Carrying a lower bound's operators from one geometry to the next: 6 electrons in 6 orbitals of the penta-2,4-dieniminium ion with its C4–C5–N–H13 dihedral at 80°

The penta-2,4-dieniminium ion (C₅H₈N⁺, SMILES C=C/C=C/C=[NH2+], with its heavy atoms numbered from the left), turned about its C5–N bond so that the dihedral C4–C5–N–H13 is 80° (from 0°). Bond lengths in Å: C4–C5 1.40; C5–N 1.30; N–H14 1.01. We keep 6 electrons in 6 localized RHF/6-31G orbitals, and freeze the other 38. Filled in the mean field: 1 = σ(C5–N), 2 = σ(N–H14), 3 = p(N). Empty: 4 = π*(C4–C5), 5 = σ*(N–H14), 6 = σ*(C5–N).

Let a_p and b_p remove an up and a down electron from orbital p, and E_pq = a_p†a_q + b_p†b_q. Then H = Σ h_pq E_pq + ½ Σ (pq|rs) (E_pq E_rs − δ_qr E_ps) is defined by these rounded integrals, with h_pq = h_qp and (pq|rs) = (qp|rs) = (rs|pq). Any others are set to zero. That can drop small repulsion integrals, apart from their mean field, which we add to h. With that and the rounding, this H is only a model of the active space. Energies are in millihartree.
h11 = −4024, h22 = −3748, h33 = −3366, h44 = −2086, h55 = −2579, h66 = −2657, h12 = −214, h13 = −3, h14 = 8, h15 = −18, h16 = 481, h23 = 9, h24 = −164, h25 = −517, h26 = 32, h34 = −125, h35 = 7, h45 = −60, h46 = 23, h56 = 17
(11|11) = 807, (11|22) = 483, (11|33) = 564, (11|44) = 462, (11|55) = 441, (11|66) = 727, (22|22) = 750, (22|33) = 554, (22|44) = 293, (22|55) = 671, (22|66) = 481, (33|33) = 635, (33|44) = 323, (33|55) = 497, (33|66) = 542, (44|44) = 506, (44|55) = 268, (44|66) = 475, (55|55) = 670, (55|66) = 440, (66|66) = 711
(12|12) = 24, (13|13) = 54, (14|14) = 24, (15|15) = 20, (16|16) = 168, (23|23) = 51, (24|24) = 17, (25|25) = 164, (26|26) = 24, (34|34) = 9, (35|35) = 23, (36|36) = 28, (45|45) = 7, (46|46) = 33, (56|56) = 20
(11|12) = 10, (11|15) = −12, (11|16) = −45, (11|24) = 6, (11|25) = 123, (11|26) = −35, (11|34) = 12, (11|45) = 23, (11|56) = 8, (22|12) = 30, (22|15) = 27, (22|16) = −114, (22|23) = −8, (22|24) = 70, (22|25) = 55, (22|26) = 6, (22|34) = 32, (22|45) = 32, (22|46) = −12, (33|12) = 19, (33|16) = −127, (33|24) = 37, (33|25) = 131, (33|34) = 37, (33|35) = −7, (33|45) = 31, (33|56) = 17, (44|15) = −8, (44|16) = 78, (44|23) = 6, (44|24) = −24, (44|25) = 46, (44|26) = −23, (44|34) = −17, (55|12) = 18, (55|15) = 22, (55|16) = −107, (55|23) = −9, (55|24) = 59, (55|26) = 9, (55|34) = 28, (55|45) = 25, (55|46) = −8, (55|56) = 7, (66|12) = 6, (66|15) = −11, (66|16) = −32, (66|24) = 7, (66|25) = 126, (66|26) = −25, (66|34) = 10, (66|45) = 25, (66|56) = 14
(12|14) = −7, (12|15) = 19, (12|16) = −16, (12|24) = 8, (12|25) = 11, (12|26) = −15, (12|46) = −15, (12|56) = −15, (13|23) = 28, (13|35) = 14, (13|36) = −31, (13|46) = −9, (14|36) = −6, (14|46) = 24, (15|24) = 6, (15|25) = −6, (15|26) = −12, (15|46) = −11, (15|56) = −16, (16|24) = −32, (16|25) = −53, (16|26) = −10, (16|34) = −25, (16|45) = −19, (16|56) = −11, (23|35) = 28, (23|36) = −15, (24|25) = 11, (24|34) = 8, (24|45) = 7, (25|34) = 12, (25|35) = −7, (25|45) = 24, (25|56) = 12, (26|56) = 18, (35|36) = −9, (46|56) = 6

E₀ is the lowest energy of this finite-basis H for 6 electrons with total spin 0. ⟨H⟩ is linear in the moments γ_pq = ⟨E_pq⟩ and Γ(pq|rs) = ⟨E_pq E_rs⟩ − δ_qr γ_ps, the spin-free one- and two-electron reduced density matrices (RDMs). As H is real, we can take the state to be real, with γ_pq = γ_qp and Γ(pq|rs) = Γ(rs|pq) = Γ(qp|sr). Minimizing ⟨H⟩ over all values of the moments that meet a chosen set of necessary conditions is a semidefinite program, and gives a lower bound (the variational 2-RDM method, or bootstrap).

Our operators are the excitations E_pq, the triplet excitations M_pq = √6 b_p†a_q, the singlet pairs S_pq = b_q a_p + b_p a_q, the triplet pairs T_pq = √6 a_q a_p, the hole pairs S† and T†, and c_p = √2 a_p and c†. The square roots only clear fractions. Averaging a state over all directions of its spin leaves γ and Γ unchanged, so we always do so, for trial states too. Then γ and Γ determine the averages of our operators' products. Normal ordering gives
⟨E_pq†E_rs⟩ = δ_pr γ_qs + Γ(qp|rs)
⟨M_pq†M_rs⟩ = 3δ_pr γ_qs − Γ(qp|rs) − 2Γ(qs|rp)
⟨S_pq†S_rs⟩ = Γ(pr|qs) + Γ(ps|qr)
⟨T_pq†T_rs⟩ = Γ(pr|qs) − Γ(ps|qr)
For holes, add 2δ_pq w_rs + 2δ_rs w_pq − δ_ps w_rq − δ_rq w_ps to each Γ(pq|rs), where w = δ − γ.

The N-representability conditions that we impose are:
- Sum rules, two for the number of electrons and one for the total spin: Σ γ_pp = 6, Σ_r Γ(pq|rr) = 5γ_pq and Σ_r Γ(pr|rq) = −γ_pq.
- Box bounds: 0 ≤ γ_pp ≤ 2, 0 ≤ Γ(pp|qq) ≤ 4, and any other γ is within ±1 and Γ within ±2.
- ⟨A†A⟩ ≥ 0 for each single operator A above.
- The square O†O has ⟨O†O⟩ ≥ 0 for every real combination O of the operators in a chosen basis, so that their moment matrix ⟨A†B⟩ is positive semidefinite. It has a block for each type of operator, and the constant 1 counts as type E. Complete blocks give the P (S, T), Q (S†, T†) and G (E, M) conditions.

This H is small enough to diagonalize, so we do that first. To make a trial state, we take the main kets of the exact lowest state, and optimize and round their amplitudes. This trial state, which we don't normalize, gives an upper bound. In its kets, pq creates the singlet pair a_p†b_q† + a_q†b_p†, and pp creates a_p†b_p†.
ψ = 500|11 22 33⟩ − 42|11 33 55⟩ − 31|22 33 66⟩ − 9|11 22 34⟩ − 7|11 22 55⟩ − 7|11 22 66⟩ + 7|16 24 33⟩ + 6|16 25 33⟩ − 6|22 33 44⟩ + 5|16 22 34⟩ + 4|11 22 56⟩ − 4|11 25 34⟩ − 4|11 33 66⟩ − 4|12 33 55⟩ − 4|12 33 66⟩ − 3|11 23 55⟩ − 3|11 33 44⟩ − 3|12 33 56⟩ − 3|22 33 55⟩ + 3|33 55 66⟩ + 2|11 23 44⟩ − 2|13 22 46⟩ − 2|15 24 33⟩
Its energy is U ≈ −13970.563, and its correlation energy, counted from its first ket, is 33. The orbitals hold 1.99, 1.98, 2.00, 0.00, 0.02 and 0.01 electrons. By the gap we mean U minus the lower bound, and by a gain or loss a rise or fall of the lower bound. We also solve with complete blocks beforehand, and use that bound and E₀ to judge our progress and decide when to stop.

We start from 73 operators, and add 20 by a quick search that, after each solve, takes the candidate with the highest estimated gain per operator. That gives this basis:
Block E: all but E13, E14, E23, E31, E32, E33, E35, E36, E41, E42, E43, E45, E53 and E63
Block M: all but M13, M14, M23, M31, M33, M35, M36, M41, M42, M45, M46, M53, M54, M63 and M64
Block S: all but S13, S14, S24, S33, S35, S36, S45 and S46
Block S†: all but S13†, S14†, S23†, S34†, S36†, S44†, S45† and S46†
Block T: T12, T15, T16, T24, T25, T26, T34, T56
Block T†: T12†, T15†, T16†, T25†, T26†, T56†
Block c: all but c3 and c4
Block c†: all but c4†
The bound is then −14013.9.

At each step we look for single operators or small groups that would rule out the current minimizer, and shortlist them, mainly by cheap estimates that use ψ. We try each candidate by solving again, and keep the one that raises the bound most per operator. Those that we show or work through are picked afterwards: the winner, and a sample that favours large gains and violations. Choices are made before rounding, and ties or very near ties are broken arbitrarily. Gains, losses and computed bounds follow from the rounded gaps, so a very small gain or loss shows as zero. Moments, matrix entries, weights and other diagnostics are each rounded from unrounded values, so they can disagree in the last digits, or show as zero when small. Numbers are computed in floating point unless they are called proved. Proved bounds are rounded outwards, and the windows between them come from the printed numbers, as do percentages. By the minimizer we mean the optimal moments, taken near their analytic centre if they aren't unique.

In tables, O combines the new operators, and perhaps some already in the basis, so that its square has a negative average at the minimizer.

Steps 1 to 3, showing only what we keep:
step | gap | add | O | ⟨O†O⟩ | in ψ | gain
1 | 43.3 | E43 | E16 − 0.3 E43 | −0.18 | 0.16 | 20.1
2 | 23.17 | E42 | E15 − E16 + 0.2 E42 | −0.043 | 0.064 | 5.66
3 | 17.51 | E45 | E16 − E45 | −0.63 | 0.028 | 7.81

The dual solution is a certificate: it writes ⟨H⟩ as the bound plus nonnegative terms, such as weighted squares. A term's slack is its value in ψ, so the slacks add up to the gap and show where the bound, or ψ, falls short. In a tight certificate, an operator's square can therefore have a large weight only if the operator nearly annihilates ψ. A certificate's split into squares isn't unique, so squares that we quote in different places can come from different splits. If a square averages to −v at the minimizer, forcing it up to zero should raise the bound by about kv²/2, where k is its stiffness. A new operator often gains more than that, since it allows other squares too. One extra solve gives the stiffness of every square: 1/k = gᵀ(∇²Φ)⁻¹g, where g is the gradient of that average with respect to the independent moments, and Φ = −μ Σ log det is the interior-point solver's barrier, summed over the blocks and scalar inequalities, at the central path's point with μ = gap/200.

Step 4. The gap is 9.70. We try 24 candidates, and show 9.
Slack in each block or other part of the certificate, leaving out any that rounds to zero: E 3.2, M 1.6, S 1.9, S† 2.4, T 0.5, c† 0.1.
Terms with most slack, taking at most one from each block: the square of S33† + 0.33 S22† − 0.2 S16† + 0.2 S11† + … with weight 79 has 2.1; the square of S44 + 0.22 S55 + 0.16 S66 + 0.11 S26 + … with weight 63 has 1.4; the square of E16 − 0.48 E24 − 0.45 E25 + 0.34 E44 + … with weight 219 has 1.1.
(a) The minimizer has Γ(34|34) = −0.16 (0.00 in ψ; coefficient 9 in ⟨H⟩, counting every term with this moment), Γ(14|14) = −0.16 (−0.02 in ψ; coefficient 24 in ⟨H⟩), Γ(36|36) = −0.15 (−0.03 in ψ; coefficient 28 in ⟨H⟩), Γ(11|11) = 1.98, Γ(13|13) = 0.01, Γ(16|16) = −0.13, Γ(33|33) = 1.96, Γ(44|44) = 0.015, Γ(46|46) = 0.011 and Γ(66|66) = 0.010. For O = S44 + 0.8 S66 + 0.1 S11 + 0.1 S33,
⟨O†O⟩ = 2Γ(44|44) + 1.28Γ(66|66) + 0.02Γ(11|11) + 0.02Γ(33|33) + 3.2Γ(46|46) + 0.4Γ(14|14) + 0.4Γ(34|34) + 0.32Γ(16|16) + 0.32Γ(36|36) + 0.04Γ(13|13) = 0.122 (diagonal) − 0.182 (cross terms) = −0.060, against 0.039 in ψ.
Adding S33 would give the enlarged matrix the lowest eigenvalue −0.071, whose eigenvector's square has stiffness 680, which suggests a gain of 1.7. It gains 2.56.
(b) The minimizer has Γ(12|23) = 2 (0.00 in ψ; coefficient 0 in ⟨H⟩) and Γ(13|22) = −1.01 (0.00 in ψ; coefficient 0 in ⟨H⟩). For A = T12† and B = T23†,
⟨A†A⟩ = 6 − 3γ11 − 3γ22 + Γ(11|22) − Γ(12|21) = 0.01
⟨A†B⟩ = 3γ13 + Γ(12|23) − Γ(13|22) = 3.04, ⟨B†B⟩ = 6 − 3γ22 − 3γ33 + Γ(22|33) − Γ(23|32) = 0.02
So O = A − B has ⟨O†O⟩ = −6.1, against less than 0.01 in ψ.
Adding T23† would give eigenvalue −3.0 and stiffness 0.056, so we expect 0.25. It gains 0.09. The new minimizer satisfies this square mainly by moving Γ(12|23) from 2 to −0.02.
Gains from other candidates: E23 → 0.24; E36 → 0.07; M13 → 0.16; M31 → 0.16; M42 → 0.08; S44† → 2.08; T35 → 0.09.
We keep S33, which takes a singlet pair from p(N).

Step 5. The gap is 7.14. We try 24 candidates, and show 9.
Terms with most slack: the square of S44 + 0.55 S66 + 0.54 S55 − 0.2 S56 + … with weight 70 has 1.2; the square of E16 − 0.44 E25 − 0.4 E24 − 0.46 + … with weight 322 has 0.9; the square of M16 + 0.4 M11 + 0.32 M66 + 0.25 M22 + … with weight 86 has 0.6.
(a) The minimizer has Γ(14|14) = −0.11 (−0.02 in ψ; coefficient 24 in ⟨H⟩). For A = S11†, B = S66† and C = S44†,
⟨A†A⟩ = 4 − 4γ11 + 2Γ(11|11) = 0.0215
⟨A†B⟩ = 2Γ(16|16) = −0.261, ⟨B†B⟩ = 4 − 4γ66 + 2Γ(66|66) = 3.97
⟨A†C⟩ = 2Γ(14|14) = −0.213, ⟨B†C⟩ = 2Γ(46|46) = 0.02, ⟨C†C⟩ = 4 − 4γ44 + 2Γ(44|44) = 3.95
So O = A + 0.07B + 0.05C has ⟨O†O⟩ = −0.0069, against 0.0063 in ψ.
Adding S44† would give eigenvalue −0.012 and stiffness 5900, so we expect 0.42. It gains 0.57.
(b) The minimizer has Γ(12|23) = 2 (0.00 in ψ; coefficient 0 in ⟨H⟩), γ22 = 1.98, γ33 = 1.98, Γ(11|33) = 3.94, Γ(13|22) = −1.01, Γ(13|31) = −1.97 and Γ(22|22) = 1.98. For O = M13 + M22,
⟨O†O⟩ = [3γ33 − 2Γ(11|33) − Γ(13|31)] + [3γ22 − 3Γ(22|22)] − 2[2Γ(12|23) + Γ(13|22)] = 0.03 + 0.00 − 5.98 = −5.95, against 0.04 in ψ.
Adding M13 would give eigenvalue −4.0 and stiffness 0.035, so we expect 0.28. It gains 0.24.
(c) The minimizer has γ11 = 1.99, γ13 = 0.01, Γ(12|21) = −1.97 and Γ(23|32) = −1.97. For O = E21 − E23,
⟨O†O⟩ = [γ11 + Γ(12|21)] + [γ33 + Γ(23|32)] − 2[γ13 + Γ(12|23)] = 0.02 + 0.01 − 4.02 = −3.99, against 0.03 in ψ.
Adding E23 would give eigenvalue −2.0 and stiffness 0.10, so we expect 0.20. It gains 0.17.
Gains from other candidates: E31 → 0.26; E32 → 0.27; E36 → 0.09; M31 → 0.24; S23† → 0.30; T23† → 0.08.
We keep S44†, which puts a singlet pair into π*(C4–C5).

Steps 6 to 11, showing only what we keep:
step | gap | add | O | ⟨O†O⟩ | in ψ | gain
6 | 6.57 | S23† | S11† − S23† | −3.0 | 0.02 | 0.29
7 | 6.28 | E32 | E32 − 0.9 E12 | −0.057 | 0.011 | 0.18
8 | 6.10 | E14 | E14 − 0.9 E25 − 0.1 E52 | −0.020 | 0.0038 | 0.17
9 | 5.93 | S34† | S11† + S34† | −0.20 | 0.018 | 0.26
10 | 5.67 | M14 | M14 + 0.8 M25 − 0.1 M52 | −0.026 | 0.0092 | 0.24
11 | 5.43 | M41 | M14 − 0.04 M41 + 0.02 M62 | −0.0039 | 0.0062 | 0.21

With 11 operators added, the gap is 5.22. We stop here, and accept this gap against the 2.788 that complete blocks would leave. We try removing each operator in turn, and drop 27 that add little. We keep these, with a gap of 5.61:
Block E: all but E13, E23, E31, E33, E35, E36, E41, E46, E53 and E63
Block M: all but M13, M15, M23, M31, M33, M35, M36, M42, M45, M46, M51, M53, M54, M63 and M64
Block S: S11, S16, S22, S23, S33, S34, S44, S55, S56, S66
Block S†: all but S13†, S14†, S24†, S36†, S45† and S46†
Block T: T16, T24, T25, T34

The sum-of-squares certificate for the conditions that we chose, rounded to rational numbers and verified in exact arithmetic, proves E₀ ≥ −13976.17. These are some of its main squares:
weight | operator | slack
643 | E16 + 0.27 E44 + 0.23 E11 − 0.48 + … | 0.5
421 | E25 + 0.09 E52 + 0.09 E24 − 0.08 E22 + … | 0.2
196 | E11 + 0.9 E66 + 0.43 E21 − 1.25 + … | 0.5
118 | M16 − 0.23 M25 − 0.19 M55 − 0.18 M22 + … | 0.5
Since E16 puts an electron into the nearly full σ(C5–N), it nearly annihilates ψ, and its square averages to only 0.012 there.
To see why E25 and E52 go together, note that E25|11 33 55⟩ = E52|11 22 33⟩. These kets have amplitudes −42 and 500 in ψ, so they cancel in E25 + 0.084 E52. Its square averages to 0.0026 in ψ, against 0.016 for E25 alone.
The sum E11 + E66 counts the electrons in σ(C5–N) and σ*(C5–N) together, and that number fluctuates much less than its parts: its variance is 0.0022 in ψ, against 0.019 for E11 alone.

With the trial state, we have proved −13976.17 ≤ E₀ ≤ −13970.56, a window of 5.61, or 17% of ψ's correlation energy. Our earlier diagonalization gave E₀ ≈ −13970.95, so the lower bound is off by 5.22 and the upper by 0.39.

The next geometry: 6 electrons in 6 orbitals of the penta-2,4-dieniminium ion with its C4–C5–N–H13 dihedral at 50°. The orbitals are now 1 = σ(C5–N), 2 = σ(N–H14), 3 = p(N), 4 = π*(C4–C5–N), 5 = σ*(N–H14), 6 = σ*(C5–N). We number each geometry's orbitals to match the last as well as we can, by their names, integrals and mean-field density, and carry each operator over by those numbers. H now has these integrals:
h11 = −4053, h22 = −3761, h33 = −3312, h44 = −2232, h55 = −2579, h66 = −2661, h12 = −210, h13 = −3, h15 = −19, h16 = 459, h23 = 22, h24 = −98, h25 = −511, h26 = 38, h34 = −338, h35 = 38, h45 = −28, h46 = 16, h56 = 19
(11|11) = 809, (11|22) = 487, (11|33) = 562, (11|44) = 482, (11|55) = 444, (11|66) = 726, (22|22) = 760, (22|33) = 533, (22|44) = 323, (22|55) = 675, (22|66) = 479, (33|33) = 585, (33|44) = 374, (33|55) = 476, (33|66) = 534, (44|44) = 500, (44|55) = 294, (44|66) = 498, (55|55) = 671, (55|66) = 436, (66|66) = 708
(12|12) = 23, (13|13) = 58, (14|14) = 23, (15|15) = 20, (16|16) = 168, (23|23) = 47, (24|24) = 16, (25|25) = 166, (26|26) = 24, (34|34) = 59, (35|35) = 22, (36|36) = 28, (46|46) = 36, (56|56) = 19
(11|12) = 9, (11|15) = −11, (11|16) = −49, (11|25) = 125, (11|26) = −34, (11|34) = 33, (11|35) = −12, (11|45) = 14, (11|56) = 9, (22|12) = 30, (22|15) = 27, (22|16) = −116, (22|23) = −18, (22|24) = 52, (22|25) = 58, (22|34) = 97, (22|45) = 22, (22|46) = −10, (33|12) = 17, (33|16) = −109, (33|24) = 23, (33|25) = 123, (33|34) = 94, (33|35) = −14, (33|45) = 16, (33|56) = 15, (44|16) = 61, (44|23) = 12, (44|24) = −13, (44|25) = 58, (44|26) = −21, (44|34) = −38, (55|12) = 18, (55|15) = 22, (55|16) = −107, (55|23) = −21, (55|24) = 41, (55|26) = 9, (55|34) = 84, (55|45) = 16, (66|15) = −11, (66|16) = −28, (66|25) = 124, (66|26) = −25, (66|34) = 24, (66|35) = −12, (66|45) = 15, (66|56) = 13
(12|15) = 19, (12|16) = −16, (12|25) = 11, (12|26) = −16, (12|34) = 8, (12|46) = −11, (12|56) = −15, (13|23) = 26, (13|24) = 12, (13|35) = 13, (13|36) = −25, (13|46) = −29, (14|36) = −16, (14|46) = 19, (15|26) = −13, (15|56) = −17, (16|24) = −25, (16|25) = −54, (16|26) = −11, (16|34) = −75, (16|45) = −12, (16|56) = −11, (23|24) = 16, (23|35) = 25, (23|36) = −13, (23|45) = 11, (24|25) = 9, (24|34) = 18, (24|35) = 10, (24|45) = 9, (25|34) = 35, (25|35) = −15, (25|45) = 15, (25|56) = 12, (26|34) = 8, (26|56) = 18, (34|45) = 8, (35|36) = −8, (35|45) = 8

As before, we first diagonalize H, solve with complete blocks, and make a trial state:
ψ = 500|11 22 33⟩ − 42|11 33 55⟩ − 31|11 22 44⟩ − 30|22 33 66⟩ − 24|11 22 34⟩ + 14|16 22 34⟩ + 9|16 25 33⟩ − 8|11 22 66⟩ − 7|13 22 46⟩ − 6|11 22 55⟩ + 6|11 23 44⟩ − 6|11 23 55⟩ + 5|11 22 35⟩ + 5|11 23 45⟩ − 5|11 25 34⟩ + 5|16 24 33⟩ − 5|22 33 44⟩ − 4|11 33 66⟩ − 4|12 33 66⟩ + 4|15 26 33⟩ + 4|16 22 44⟩ + 3|11 22 56⟩ − 3|11 26 34⟩ − 3|11 33 44⟩ + 3|11 44 55⟩ − 3|12 33 55⟩ − 3|22 33 55⟩ + 3|22 44 66⟩ + 3|33 55 66⟩ − 2|16 34 55⟩
Its energy is U ≈ −14072.370, and its correlation energy, counted from its first ket, is 46. The orbitals hold 1.99, 1.98, 1.98, 0.02, 0.02 and 0.02 electrons, each rounded separately.

With the same 77 operators, the bound is −14136.4 and the gap is 64.0. This is what removing some of them would lose, for the last H and for this one:
operator | loss before | loss now
E22 | 1.10 | 3.3
E65 | 1.55 | 2.9
M26 | 0.19 | 0.5
M43 | 0.92 | 7.2
S44 | 60.4 | 58.4
S22† | 93.5 | 82.1
T24 | 0.35 | 0.1

Steps 1 to 3, showing only what we keep:
step | gap | add | O | ⟨O†O⟩ | in ψ | gain
1 | 64.0 | E35 | E35 + E44 | −3.9 | 0.03 | 51.8
2 | 12.24 | E46 | E24 + E46 | −0.11 | 0.017 | 0.72
3 | 11.52 | E13 | E13 − 0.8 E66 | −0.077 | 0.030 | 1.77

Step 4. The gap is 9.75. We try 29 candidates, and show 10.
Slack by part: single operators 0.1, E 4.5, M 2.4, S 1.2, S† 1.3, T 0.3.
Terms with most slack: the square of E16 + 0.35 E11 + 0.32 E44 − 0.41 + … with weight 426 has 1.1; the square of M16 − 0.43 M25 − 0.34 M34 + 0.32 M11 + … with weight 74 has 0.8; the square of S55 + 0.7 S66 − 0.33 S56 + 0.24 S34 + … with weight 55 has 0.7.
(a) The minimizer has Γ(36|44) = −0.044 (0.00 in ψ; coefficient 0 in ⟨H⟩), Γ(33|44) = 0.02, Γ(34|43) = 0.02, Γ(34|46) = 0.000, Γ(44|66) = 0.00 and Γ(46|64) = 0.00. For O = T34 − T46,
⟨O†O⟩ = [Γ(33|44) − Γ(34|43)] + [Γ(44|66) − Γ(46|64)] − 2[Γ(34|46) − Γ(36|44)] = 0.000 + 0.000 − 0.088 = −0.088, against 0.011 in ψ.
Adding T46 would give eigenvalue −0.041 and stiffness 0.049, so we expect less than 0.01. It gains 0.02.
(b) The minimizer has Γ(12|36) = 0.14 (0.00 in ψ; coefficient 0 in ⟨H⟩), γ11 = 1.98, γ66 = 0.02, Γ(12|21) = −1.96 and Γ(36|63) = −0.02. For O = E36 − 0.9 E21,
⟨O†O⟩ = [γ66 + Γ(36|63)] + 0.81[γ11 + Γ(12|21)] − 1.8Γ(12|36) = 0.00 + 0.02 − 0.25 = −0.23, against 0.016 in ψ.
Adding E36 would give eigenvalue −0.19 and stiffness 5.4, so we expect 0.10. It gains 1.22.
Gains from other candidates: M13 → 0.03; M23 → 0.28; M36 → 0.59; M45 → 0.12; S35 → 0.07; S45† → 0.11; T45 → 0.10; T13†, T16† and T26† → 0.02.
We keep E36, which moves an electron from σ*(C5–N) to p(N). Since E36 takes an electron from the nearly empty σ*(C5–N), it nearly annihilates ψ, and its square averages to only 0.0012 there. The new certificate has E36 in the square of E36 − 0.53 E14 − 0.26 E64 + 0.23 E26 + …, with weight 85.

Step 5. The gap is 8.53. We try 30 candidates, and show 9.
(a) The minimizer has Γ(13|46) = 0.025 (0.015 in ψ; coefficient −58 in ⟨H⟩) and γ33 = 1.963 (1.979 in ψ). For A = E13, B = E64 and C = E63,
⟨A†A⟩ = γ33 + Γ(13|31) = 0.019
⟨A†B⟩ = Γ(13|46) = 0.0245, ⟨B†B⟩ = γ44 + Γ(46|64) = 0.034
⟨A†C⟩ = Γ(13|36) = 0.036, ⟨B†C⟩ = γ34 + Γ(36|64) = −0.136, ⟨C†C⟩ = γ33 + Γ(36|63) = 1.95
So O = A − 0.9B − 0.1C has ⟨O†O⟩ = −0.010, against 0.0080 in ψ.
Adding E63 would give eigenvalue −0.011 and stiffness 18000, so we expect 1.1. It gains 1.29.
(b) The minimizer has Γ(45|65) = 0.011 (0.000 in ψ; coefficient 0 in ⟨H⟩), Γ(24|26) = 0.026 (0.000 in ψ; coefficient 0 in ⟨H⟩), Γ(22|22) = 1.98, Γ(25|25) = −0.18, Γ(44|66) = 0.002, Γ(46|64) = −0.001 and Γ(55|55) = 0.020. For O = S46 − 0.8 S55 − 0.1 S22,
⟨O†O⟩ = [Γ(44|66) + Γ(46|64)] + 1.28Γ(55|55) + 0.02Γ(22|22) − 3.2Γ(45|65) − 0.4Γ(24|26) + 0.32Γ(25|25) = 0.001 + 0.026 + 0.040 − 0.035 − 0.010 − 0.058 = −0.036, against 0.012 in ψ.
Adding S46 would give eigenvalue −0.029 and stiffness 240, so we expect 0.10. It gains 0.08. The new minimizer satisfies this square mainly by moving Γ(45|65) from 0.011 to −0.002.
(c) The minimizer has Γ(11|44) = 0.065 (0.034 in ψ). For A = M14 and B = M63,
⟨A†A⟩ = 3γ44 − 2Γ(11|44) − Γ(14|41) = 0.007
⟨A†B⟩ = −Γ(14|36) − 2Γ(16|34) = −0.36, ⟨B†B⟩ = 3γ33 − 2Γ(33|66) − Γ(36|63) = 5.84
So O = A + 0.06B has ⟨O†O⟩ = −0.015, against 0.0039 in ψ.
Adding M63 would give eigenvalue −0.022 and stiffness 1700, so we expect 0.41. It gains 0.57.
Gains from other candidates: M36 → 0.36; M45 → 0.09; S13† and S36† → 0.33; S45† → 0.17; T35 → 0.05; T45 → 0.04.
We keep E63, which moves an electron from p(N) to σ*(C5–N).

Step 6. The gap is 7.24. We try 29 candidates, and show 13.
Terms with most slack: the square of E16 + 0.42 E11 + 0.4 E66 + 0.34 E44 + … with weight 290 has 1.0; the square of M55 + 0.83 M22 − 0.57 M66 − 0.45 M11 + … with weight 51 has 0.6.
(a) The minimizer has Γ(13|41) = 0.102 (0.087 in ψ; coefficient 0 in ⟨H⟩) and γ33 = 1.969 (1.979 in ψ). For A = E23, B = E14, C = E54 and D = E13,
⟨A†A⟩ = γ33 + Γ(23|32) = 0.0159
⟨A†B⟩ = Γ(14|32) = 0.0030, ⟨B†B⟩ = γ44 + Γ(14|41) = 0.002
⟨A†C⟩ = Γ(23|45) = −0.0189, ⟨B†C⟩ = Γ(14|45) = 0.0040, ⟨C†C⟩ = γ44 + Γ(45|54) = 0.029
⟨A†D⟩ = Γ(13|32) = −0.0101, ⟨B†D⟩ = γ34 + Γ(13|41) = 0.0003, ⟨C†D⟩ = Γ(13|45) = 0.001, ⟨D†D⟩ = γ33 + Γ(13|31) = 0.017
So O = A − 0.9B + 0.7C + 0.5D has ⟨O†O⟩ = −0.011, against 0.015 in ψ.
Adding E23 would give eigenvalue −0.010 and stiffness 860, so we expect 0.04. It gains 0.41.
(b) The minimizer has Γ(11|44) = 0.056 (0.034 in ψ). For A = M14 and B = M63,
⟨A†A⟩ = 3γ44 − 2Γ(11|44) − Γ(14|41) = 0.007
⟨A†B⟩ = −Γ(14|36) − 2Γ(16|34) = −0.32, ⟨B†B⟩ = 3γ33 − 2Γ(33|66) − Γ(36|63) = 5.85
So O = A + 0.05B has ⟨O†O⟩ = −0.010, against 0.0023 in ψ.
Adding M63 would give eigenvalue −0.018 and stiffness 1600, so we expect 0.26. It gains 0.36.
(c) The minimizer has Γ(45|65) = 0.0109 (0.000 in ψ; coefficient 0 in ⟨H⟩), Γ(44|66) = 0.001, Γ(46|64) = 0.001 and Γ(55|55) = 0.020. For O = S46 − 0.5 S55,
⟨O†O⟩ = [Γ(44|66) + Γ(46|64)] + 0.5Γ(55|55) − 2Γ(45|65) = 0.0020 + 0.0100 − 0.0218 = −0.0098, against 0.014 in ψ.
Adding S46 would give eigenvalue −0.030 and stiffness 260, so we expect 0.12. It gains 0.10.
Gains from other candidates: E31 → 0.34; M35 → 0.15; M36 → 0.26; M45 → 0.10; M46 → 0.03; M53 → 0.22; S12 → 0.03; S13† → 0.14; S14† → 0.05; S45† → 0.15.
We keep E23, which moves an electron from p(N) to σ(N–H14).

With 6 operators added, the gap is 6.83. We stop here, and accept this gap against the 3.77 that complete blocks would leave. We try removing each operator in turn, and drop M62, M65, S56, S15†, S26† and S35†, which add little. The gap is then 7.32.

The sum-of-squares certificate for the conditions that we chose, rounded to rational numbers and verified in exact arithmetic, proves E₀ ≥ −14079.69. These are some of its main squares:
weight | operator | slack
585 | E16 + 0.24 E44 − 0.19 E34 − 0.24 + … | 0.7
418 | E25 − 0.17 E55 − 0.15 E22 + 0.27 + … | 0.3
107 | S55 + 0.09 S66 + 0.09 S22 − 0.08 S16 + … | 0.3
88 | M16 − 0.47 M34 − 0.22 M25 − 0.2 M44 + … | 0.3
The sum E22 + E55 counts the electrons in σ(N–H14) and σ*(N–H14) together, and that number fluctuates much less than its parts: its variance is 0.0026 in ψ, against 0.032 for E55 alone.

With the trial state, we have proved −14079.69 ≤ E₀ ≤ −14072.37, a window of 7.32, or 16% of ψ's correlation energy. Our earlier diagonalization gave E₀ ≈ −14073.03, so the lower bound is off by 6.66 and the upper by 0.66.

Here is a summary, with the gap that each H has if we give it the final basis, or complete blocks:
C4–C5–N–H13 in degrees | gap at first | added | dropped | kept | gap then | with the final basis | with complete blocks
80 | 43.3 | 11 | 27 | 77 | 5.61 | 5.08 | 2.788
50 | 64.0 | 6 | 6 | 77 | 7.32 | 7.32 | 3.77